The electron repulsion of the nitronium ion from density matrices under an energy cap

The nitronium ion, NO₂⁺, is linear, in the order O–N–O along z. It has O–N = 1.12 Å. Ĥ is the Coulomb Hamiltonian of 10 electrons (12 more are frozen) in 9 orbitals: 1πu⁴ 3σu² 1πg⁴ of Hartree–Fock (RHF) in cc-pVDZ, and the 4 virtual combinations closest to the STO-3G space. Its rounded integrals define a finite-basis problem, not the continuum one. Energies are in mEh, with totals counted from E(RHF) = −203.699 Eh. The Fock levels are 1πu −1198 (51% on N), 3σu −1180 (90% on O), 1πg −925 (100% on O), 2πu −211 (51% on O), 5σg 78 (54% on O) and 4σu 822 (53% on O). Percentages are uncertified weights of orbitals on sets of like atoms and, below, of vectors in excitations i → a of the RHF determinant (only the largest are listed).

ψ is the lowest of 726 ¹Ag states (in D₂h), and A is the electron repulsion, Σ1/r_ij over pairs of the 10 active electrons (in Eh). Operators are projected on these states. Enclose ⟨A⟩ in ψ by semidefinite programs over the 288 elements of the one- and two-electron density matrices, given the electron number N, the spin S and an upper bound U on the energy. Bounds are rounded outwards. Widths are taken from the printed bounds; other table entries, intermediate steps and diagnostics use unrounded values.

On the ¹Ag states, verified factorizations give A₋ = 20.12 ≤ A ≤ A₊ = 26.89. Every state has ⟨O†O⟩ ≥ 0 for O ~ aa (D), a†a† (Q) and a†a (G), and ⟨O†O + OO†⟩ ≥ 0 for aaa (T1) and a†aa (T2). For O ~ a†a that keep its spin and spatial symmetry, the eigenstate ψ also obeys 3 Brillouin equations ⟨[Ĥ, O]⟩ = 0 (B) and, being the lowest, stability, ⟨[O†, [Ĥ, O]]⟩ ≥ 0 (St). So ⟨A⟩ lies between the extremes of A over all density matrices that pass these tests and have ⟨Ĥ⟩ ≤ U; no gap is needed. With U = −170.15, from full CI, verified dual solutions give these intervals, whose widths are in units of 0.228, the distance from RHF's 20.442 to the uncertified true 20.214:
conditions | largest block | seconds | energy ≥ | ⟨A⟩ | width
D and occupations ≤ 2 | 12 | 0.36 | −7593 | [11.46, 20.32] | 39
DQ | 12 | 0.43 | −1441 | [17.59, 20.31] | 12
DQG | 15 | 0.92 | −193 | [20.12, 20.26] | 0.61
DQG + B | 15 | 0.90 | −193 | [20.14, 20.25] | 0.48
DQG + T1 + T2 | 98 | 21 | −171.5 | [20.195, 20.227] | 0.14
DQG + T1 + T2 + B | 98 | 22 | −171.5 | [20.199, 20.223] | 0.11

B removes 21% of the DQG width. It cannot raise the energy bound, since the relaxed set is closed under orbital rotations. T1 and T2 take the distance from that bound to U from 22.85 to 1.35, for which a square-root law predicts a width of 0.14×√(1.35/22.85) ≈ 0.034; it is 0.032. Keeping occupations between 0 and 2, DQG + B gives [20.12, 20.25] without D, [20.09, 20.26] without Q and [17.59, 20.28] without G.

On states of this N and S, with the squares O†O sorted by O's spin, the DQG certificates read, with rounded multipliers, A − 20.12 ⪰ 0.00104(U − Ĥ) + squares, whose mean in ψ includes 51% from singlet G, 16% from singlet Q and 14% from singlet D; and 20.26 − A ⪰ 0.00204(U − Ĥ) + squares, whose mean in ψ includes 54% from singlet G, 19% from triplet G and 14% from triplet Q. DQG's extreme one-electron density matrices (uncertified) differ most in:
element | at the minimum | in ψ | at the maximum
3σu–4σu | 0.142 | 0.032 | −0.071
2πu (one orbital) | 0.164 | 0.101 | 0.067
1πg (one orbital) | 1.889 | 1.929 | 1.946
1πu (one orbital) | 1.928 | 1.968 | 1.981
The minimum has |⟨[Ĥ, O]⟩| = 360 for the rotation of 3σu into 4σu, and a violated doublet T2 condition, led by a†(5σg) a(5σg) a(1πu). The maximum has |⟨[Ĥ, O]⟩| = 350 for the rotation of 3σu into 4σu, and a violated doublet T2 condition, led by a†(5σg) a(5σg) a(1πu).

Looser caps give these intervals, beside the extremes over genuine states under the same cap:
cap U | all ¹Ag states (uncertified) | DQG | DQG + B | DQG + B + St
none | – | [20.07, 27.57] | [20.12, 27.48] | [20.12, 23.78]
0 (RHF) | [20.12, 20.48] | [20.07, 20.49] | [20.12, 20.45] | [20.12, 20.45]
−148.5 (CISD) | [20.16, 20.29] | [20.10, 20.30] | [20.13, 20.28] | [20.13, 20.28]
−170.15 (full CI) | [20.2123, 20.2150] | [20.12, 20.26] | [20.14, 20.25] | [20.14, 20.25]

With no cap, B and St leave 49% of DQG's interval, and B alone 98%. The RHF value, 20.4418, is first excluded by D and occupations ≤ 2, and DQG + T1 + T2 + B proves that correlation in this space lowers ⟨A⟩ by 0.218 to 0.243 Eh.